C–D stretches of methyl selenocyanate, deuterated, with 2 quanta

In methyl selenocyanate (SMILES C[Se]C#N), take 3 C–D bonds that share their C atom (with D in place of H), and no other motion. With Δrᵢ a bond's extension and Morse parameters a = (1.93, 1.93, 1.92) Å⁻¹, let xᵢ = aᵢΔrᵢ ∈ ℝ, pᵢ = −i∂/∂xᵢ and yᵢ = 1 − exp(−xᵢ). Masses, angles and B3LYP/def2-SVP force constants, rounded, give in cm⁻¹

H = 36.4(p₁² + p₂²) + 36p₃² − 3.81p₁p₂ − 3.58(p₁p₃ + p₂p₃) + 37000(y₁² + y₂² + y₃²) + 110y₁y₂ + 80(y₁y₃ + y₂y₃).

With eigenvalues E₀ ≤ E₁ ≤ … counted by multiplicity, enclose the cluster E₄ to E₉, in which the bonds share 2 quanta. All claims are about this model, not about experiment.

Bounds, including derived ones and the highest Ritz value, are rounded outwards (lower ones down, upper ones up), and the fraction paid for each cross term is rounded up. Percentages come from the printed numbers.

Uncoupled, the Morse levels are 2321.034(v + ½) − 36.4(v + ½)² for bonds 1, 2 and 2308.246(v + ½) − 36(v + ½)² for bond 3. In products of those states the cluster's diagonal energies are 7871.9 for |200⟩, |020⟩; 7944.8 for |110⟩; 7932.8 for |101⟩, |011⟩; 7848.7 for |002⟩. Moving one quantum gives elements such as ⟨200|H|110⟩ = −77.6, ⟨200|H|101⟩ = −73.6, ⟨110|H|101⟩ = −53.3 and ⟨101|H|011⟩ = −56.2; for harmonic bonds 1 and 2 with a single quantum it would be −1.905·31.88 + 55/31.88 = −59.0, where 31.88 is √(37000/36.4). The eigenvalues of this block are the usual local-mode estimate, and are not bounds.

To count levels, pay for each cross term out of its two squares (2|ab| ≤ a² + b²). That leaves (0.897, 0.897, 0.9) of the pᵢ² terms and 0.996 of the yᵢ² terms, so H is at least a sum of Morse oscillators with levels 2193.853(v + ½) − 32.6508(v + ½)² for bonds 1, 2 and 2185.411(v + ½) − 32.4(v + ½)² for bond 3. It gives E₄ ≥ 7438.5, which is 246 too low. But it has just 10 states with at most 2 quanta, and the lowest of the others, |003⟩, proves E₁₀ ≥ 9429.5.

That is 1399 above the highest Ritz value in those 10 products, 8030.82, so Temple's inequality, with that Ritz vector's variance, gives E₉ ≥ 8018.24. For the other levels it would divide by spacings inside the cluster. Lehmann's method needs only the outer gap: if (H − λ)(H − 9429.5) is negative on a j-dimensional space, then E_(10−j) > λ. The table gives the distance between Lehmann's and Ritz's bounds before rounding (but with their floating-point margins), for three levels and for the widest in the cluster, which is also given relative to the cluster's spread of 342.

quanta in the basis | functions | E₀ | E₄ | E₉ | widest | widest/spread | time
≤ 2 | 10 | 0.11 | 25 | 13 | 25 | 7.3% | 40 ms
≤ 4 | 35 | 0.00088 | 2.6 | 1.1 | 2.6 | 0.76% | 60 ms
≤ 6 | 84 | 9.5×10⁻⁶ | 0.029 | 0.015 | 0.029 | 0.0085% | 200 ms
≤ 8 | 165 | 3.9×10⁻⁷ | 0.00049 | 0.00027 | 0.00049 | 0.00014% | 500 ms

The best enclosures are 3445.69268 ≤ E₀ ≤ 3445.69269 and the following. The last column is the Ritz state's weight on products with all quanta in one bond, uncertified.

level | enclosure | block's eigenvalue | which is | weight
E₄ | [7684.58998, 7684.59047] | 7693.39 | too high | 0.44
E₅ | [7817.67280, 7817.67316] | 7823.87 | too high | 0.83
E₆ | [7831.44524, 7831.44562] | 7837.81 | too high | 0.81
E₇ | [7988.44221, 7988.44252] | 7992.13 | too high | 0.52
E₈ | [8021.00428, 8021.00454] | 8024.81 | too high | 0.19
E₉ | [8026.79179, 8026.79207] | 8030.70 | too high | 0.21

The same calculation encloses the lower clusters. The lowest 3 levels of a cluster span [171.51, 171.52] with 1 quantum and [146.85, 146.86] with 2. So for these C–D bonds the span provably shrinks from 1 to 2 quanta.

Gaps and ratios use the printed bounds unless stated. Intermediate decimals and uncertified values are each rounded from full precision.